A stack of three layers of electrons and holes

Fermions with the Coulomb interaction fill parallel planes, each with density 1/(πr_s²) and a neutralizing background in that plane, with no tunnelling. In Hartree units, we bound the ground-state energy per particle, ε, for d = 5, 10 and 20.

Layer | Height z | Charge | r_s | Flavours | Principal masses
1 | 0 | −1 | 15 | 2 | 5, 25
2 | d | 1 | 15 | 4 | 5
3 | 2d | −1 | 6 | 6 | 1, 9

Bounds on ε are rounded outwards (lower ones down, upper ones up). Gaps and the trial's gain come from the printed numbers.

A layer with ν flavours has kinetic energy at least t = 1/(ν m r_s²), and its Fermi sea has the exchange energy −8/(3π√ν r_s), with m the masses' geometric mean and exchange reduced by the ellipse. From above, each layer is independently a sea, a polarized sea or a crystal (a polarized determinant of Gaussians on a triangular lattice). Let x be its share of the particles.

Layer | Share x | t | Exchange | Best state | Kinetic | Potential
1 | 4/33 | 0.000199 | −0.0385 | crystal | 0.00280 | −0.0711
2 | 4/33 | 0.000222 | −0.0283 | crystal | 0.00339 | −0.0700
3 | 25/33 | 0.00154 | −0.0537 | crystal | 0.0267 | −0.1624
So Σxt = 0.0012 and ε ≤ −0.119.

From below (Onsager, Lieb–Narnhofer), smear each charge of layer i, and its background, over a ball of radius Rᵢ, and let zᵢⱼ be the layers' distances. By Newton's theorem that can only lower repulsion, and leaves attraction alone if Rᵢ + Rⱼ ≤ zᵢⱼ. The smeared energy is positive, once the self-energies 3x/(5R) are added. A sheet's potential is −2πn|z|, so unsmearing the backgrounds costs xᵢ⟨|zᵢⱼ + h − h′| − zᵢⱼ⟩/r_s,j² for each ordered pair of layers, h and h′ being heights in their balls. Within a layer that's 18xR/(35r_s²). For hollow shells 3/5 and 18/35 become 1/2 and 2/3.

d = 5 | 1 | 2 | 3
R | 3.5 | 1.5 | 3.5
R/r_s | 0.23 | 0.10 | 0.58
self-energy | 0.0208 | 0.0485 | 0.1299
own background | 0.0010 | 0.0004 | 0.0379
Opposite charges about touch for 1–2 (3.5 + 1.5 ≤ 5) and 2–3 (1.5 + 3.5 ≤ 5). No two layers' balls overlap. So ε ≥ 0.0012 − 0.1992 − 0.0393, which certifies −0.238.

d = 10 | 1 | 2 | 3
R | 5.9 | 4.1 | 5.9
R/r_s | 0.39 | 0.27 | 0.98
self-energy | 0.0123 | 0.0177 | 0.0770
own background | 0.0016 | 0.0011 | 0.0639
Opposite charges about touch for 1–2 (5.9 + 4.1 ≤ 10) and 2–3 (4.1 + 5.9 ≤ 10). No two layers' balls overlap. So ε ≥ 0.0012 − 0.1070 − 0.0666, which certifies −0.173.

d = 20 | 1 | 2 | 3
R | 10 | 10 | 6.5
R/r_s | 0.67 | 0.67 | 1.1
self-energy | 0.0073 | 0.0073 | 0.0699
own background | 0.0028 | 0.0028 | 0.0703
Opposite charges about touch for 1–2 (10 + 10 ≤ 20). No two layers' balls overlap. So ε ≥ 0.0012 − 0.0845 − 0.0759, which certifies −0.160.

ε ≥ | d = 5 | d = 10 | d = 20
equal shells | −0.236 (R = 2.5) | −0.173 (R = 5) | −0.171 (R = 5.8)
unequal shells | −0.216 | −0.173 | −0.164
unequal balls | −0.238 | −0.173 | −0.160
best gap/0.120, the trial's gain over Σxt | 81% | 45% | 34%